A four-state model of the spatial extent of divinylborane, bounded by hand

Divinylborane, C₄H₇B, is the planar all-trans zigzag CH₂–CH–BH–CH–CH₂, numbered 1 to 5 in that order. Its chain bonds lie in the yz plane at ±30° to +y, with the even atoms towards +z, and all its angles are 120°. Its bonds, and their symmetric copies, are C1–C2 = 1.35, C2–B3 = 1.55, C–H = 1.09 and B–H = 1.19 Å. Take the Coulomb Hamiltonian Ĥ of 4 π electrons (32 more are frozen) in 5 orbitals: π₁² π₂² of Hartree–Fock (RHF) in cc-pVDZ, and the 3 virtual π combinations closest to the STO-3G space. A is the spatial extent, Σr² over the 4 active electrons, about the centre of nuclear charge (in a₀²).

Keep only the RHF determinant Φ and the normalized parts π₁ π₂ → π₃ π₄ of ĤΦ, π₁ → π₃ of AΦ and π₂² → π₄² of ĤΦ. In that order, rounding defines a finite model. With rows separated by semicolons, the energy above Φ's, in 0.01 Eh, is
H = [0, 9, 0, 7; 9, 97, 5, −14; 0, 5, 38, 0; 7, −14, 0, 86],
and A = 70.326 + 0.1B, with
B = [0, 0, 109, 0; 0, −37, 71, 0; 109, 71, −24, 0; 0, 0, 0, −26].
Enclose ⟨B⟩ in the lowest eigenvector ψ of H, whose eigenvalue is E₀. Bounds are rounded outwards.

The bounds on s² and 2sΔ, and the second proof's energy U, are rounded up before they are used. Widths and the percentage come from the printed numbers.

Without its first row and column, H has Gershgorin discs that start at 97 − 5 − 14 = 78, 38 − 5 = 33 and 86 − 14 = 72. By interlacing, its second eigenvalue is at least β = 33. The discs of B give −204 ≤ B ≤ 156. A trial vector with mean energy U and variance σ² is within an angle of ψ whose sine s obeys s² ≤ σ²/(σ² + (β − U)²). If B has mean b and variance Δ² in it, splitting ψ along and across it gives b − 2sΔ − s²(b + 204) ≤ ⟨B⟩ ≤ b + 2sΔ + s²(156 − b).

Φ itself has U = b = 0, σ² = 9² + 7² = 130 and Δ² = 109² = 11881. So s² ≤ 130/(130 + 33²) ≈ 0.107, 2sΔ ≤ 71.4, and ⟨B⟩ lies in [−94, 89].

First-order perturbation theory gives (1, −9/97, 0/38, −7/86), and 20 times that rounds to v = (20, −2, 0, −2). Then v·v = 408, Hv = (−32, 14, −10, −4) and Bv = (0, 74, 2038, 52), so U = −660/408 ≈ −1.617647, σ² = 1336/408 − U² ≈ 0.65773, b = −252/408 ≈ −0.618 and Δ² = 4161624/408 − b² ≈ 10200. So s² ≤ 0.65773/(0.65773 + 34.618²) ≈ 0.000549, 2sΔ ≤ 4.74, and ⟨B⟩ lies in [−5.5, 4.3].

Correcting each entry but the first by its residual over H_ii − U gives (20, −2 − 10.8/98.6, 10/39.6, −2 + 7.2/87.6), and 5 times that rounds to v = (100, −11, 1, −10). Then v·v = 10222, Hv = (−169, −22, −17, −6) and Bv = (109, 478, 10095, 260), so U = −16615/10222 ≈ −1.625416, σ² = 29370/10222 − U² ≈ 0.23124, b = 13137/10222 ≈ 1.285 and Δ² = 102216990/10222 − b² ≈ 9998. So s² ≤ 0.23124/(0.23124 + 34.625²) ≈ 0.000193, 2sΔ ≤ 2.78, and ⟨B⟩ lies in [−1.6, 4.1].

A second proof needs no gap. If H + λB − L is positive, its mean in ψ gives λ⟨B⟩ ≥ L − E₀ ≥ L − U, with U = −1.6254 from the last v. Each L is just under the lowest eigenvalue of H + λB, found numerically, at the best of 12 round λ of each sign. For λ = 0.005 and L = −1.6247 that matrix is [1.6247, 9, 0.545, 7; 9, 98.4397, 5.355, −14; 0.545, 5.355, 39.5047, 0; 7, −14, 0, 87.4947]. Eliminating from the last row up, exactly but shown rounded, leaves [1.06467, 10.12007, 0.545; 10.12007, 96.19956, 5.355; 0.545, 5.355, 39.5047], then [1.05715, 10.04619; 10.04619, 95.47368], and finally 1.05715 − 10.04619²/95.47368 ≈ 4×10⁻⁵. All pivots are positive, so ⟨B⟩ ≥ (−1.6247 + 1.6254)/0.005 = 0.14.

For λ = −0.005 and L = −1.6447 that matrix is [1.6447, 9, −0.545, 7; 9, 98.8297, 4.645, −14; −0.545, 4.645, 39.7647, 0; 7, −14, 0, 87.7747]. Eliminating from the last row up, exactly but shown rounded, leaves [1.08645, 10.11649, −0.545; 10.11649, 96.59671, 4.645; −0.545, 4.645, 39.7647], then [1.07898, 10.18016; 10.18016, 96.05412], and finally 1.07898 − 10.18016²/96.05412 ≈ 5×10⁻⁵. All pivots are positive, so ⟨B⟩ ≤ (−1.6447 + 1.6254)/(−0.005) = 3.86.

The second proof's interval is 1.5 times narrower than the first proof's best. Together they put ⟨B⟩ in [0.14, 3.86], and this model's ⟨A⟩ in [70.34, 70.712] a₀². Diagonalization (uncertified) gives E₀ = −1.6283, a second eigenvalue of 37.6 against β = 33, and ⟨B⟩ = 2.004, of whose size the width is 186%. With all ¹A₁ states of these orbitals, ⟨A⟩ would be 70.95; the bounds cover neither the truncation nor the rounding.